Driven Jaynes–Cummings model with a Stark term: sixth level of a sector

A doublet (σz = ±1, σ₊ = σ₋† = |↑⟩⟨↓|) couples to an untruncated oscillator a. In units of a's quantum,
H = a†a + 1.5σz − 0.1σz a†a + 0.8(aσ₊ + a†σ₋) + 0.25(σ₊ + σ₋).
Enclose the sixth-lowest eigenvalue E among the states that H connects to |0,↓⟩ (no quanta).

Bounds are rounded outwards (lower ones down, upper ones up). Gaps come from the printed numbers.

aσ₊ annihilates |0,↓⟩, and σ₊ and a†σ₋ alternately generate |0,↓⟩, |0,↑⟩, |1,↓⟩, |1,↑⟩, |2,↓⟩, …. In this chain d(n) = ⟨n|H|n⟩ and β(n) = ⟨n−1|H|n⟩², counting sites from 0.
|j,↓⟩: d(2j) = j − 1.5 + 0.1j = 1.1j − 1.5, β(2j) = 0.64j.
|j,↑⟩: d(2j+1) = j + 1.5 − 0.1j = 0.9j + 1.5, β(2j+1) = 0.0625.
Thus d = −1.5, 1.5, −0.4, 2.4, 0.7, 3.3, 1.8, 4.2, … and β = 0, 0.0625, 0.64, 0.0625, 1.28, 0.0625, 1.92, 0.0625, ….

For any weight q > 0, a link can lower the energy by at most qψ(n)² + (β/q)ψ(n−1)², by a completed square. So H ≥ diag R, with R(n) = d(n) − q(n) − β(n+1)/q(n+1) and q(0) = 0. For the tail, q(2j) = 0.4j and q(2j+1) = 1.25 give
R(2j) = 1.1j − 1.5 − 0.4j − 0.05 = 0.7j − 1.55,
R(2j+1) = 0.9j + 1.5 − 1.25 − 1.6 = 0.9j − 1.35.
Beyond site 11, R(n) ≥ R(12) = 2.65 ≥ x = 1.813, so there the pivots of H − x, eliminated inwards by p(n) = d(n) − x − β(n+1)/p(n+1), are at least q(n). From q(12) = 2.4, rounding down:
p(11): 4.187 − 3.84/2.4 → 2.587
p(10): 2.187 − 0.0625/2.587 → 2.162
p(9): 3.287 − 3.2/2.162 → 1.806
p(8): 1.087 − 0.0625/1.806 → 1.052
p(7): 2.387 − 2.56/1.052 → −0.047
p(6): −0.013 + 0.0625/0.047 → 1.316
p(5): 1.487 − 1.92/1.316 → 0.028
p(4): −1.113 − 0.0625/0.028 → −3.346
p(3): 0.587 + 1.28/3.346 → 0.969
p(2): −2.213 − 0.0625/0.969 → −2.278
p(1): −0.313 + 0.64/2.278 → −0.033
p(0): −3.313 + 0.0625/0.033 → −1.42
With five negative pivots, Sylvester's law of inertia allows at most five levels below x, so E ≥ 1.813.

Cutting the chain after site 11 can only raise each level (Ritz). At x = 1.815, rounding up:
p(11): 4.185 → 4.185
p(10): 2.185 − 0.0625/4.185 → 2.171
p(9): 3.285 − 3.2/2.171 → 1.812
p(8): 1.085 − 0.0625/1.812 → 1.051
p(7): 2.385 − 2.56/1.051 → −0.05
p(6): −0.015 + 0.0625/0.05 → 1.235
p(5): 1.485 − 1.92/1.235 → −0.069
p(4): −1.115 + 0.0625/0.069 → −0.209
p(3): 0.585 + 1.28/0.209 → 6.71
p(2): −2.215 − 0.0625/6.71 → −2.224
p(1): −0.315 + 0.64/2.224 → −0.027
p(0): −3.315 + 0.0625/0.027 → −1
Six are negative, so E < 1.815.

Likewise, with more digits and enough sites to converge, for levels 1 to 7:
level | uncoupled | lower | upper
1 | −1.5 | −1.52554 | −1.52553
2 | −0.4 | −0.70839 | −0.70838
3 | 0.7 | 0.12243 | 0.12244
4 | 1.5 | 0.96401 | 0.96402
5 | 1.8 | 1.80444 | 1.80445
6 | 2.4 | 1.81405 | 1.81406
7 | 2.9 | 2.67028 | 2.67029
Levels 5 and 6 stay at least 0.00960 apart.

Levels 5 to 7 have the mean spacing D ≈ 0.433. Each row is a separate certificate, whose pivots keep more digits than the worked ones.
last site kept | lower (pivots) | upper (chain cut there) | gap/D | time
5 | 0.55 (tail) | 3.35 | 6.5 | 5 ms
6 | 1.25 (tail) | 2.98 | 4.0 | 4 ms
8 | 1.805 | 1.838 | 0.076 | 3 ms
10 | 1.81380 | 1.81424 | 0.0010 | 4 ms
12 | 1.8140586 | 1.8140598 | 2.8e-6 | 3 ms
14 | 1.8140594258 | 1.8140594268 | 2.3e-9 | 3 ms
(tail): set by the least R further out.

The uncertified eigenvector's largest weights are 66% on |4,↓⟩ and 28% on |3,↑⟩, with ⟨a†a⟩ ≈ 3.64 and ⟨σz⟩ ≈ −0.361.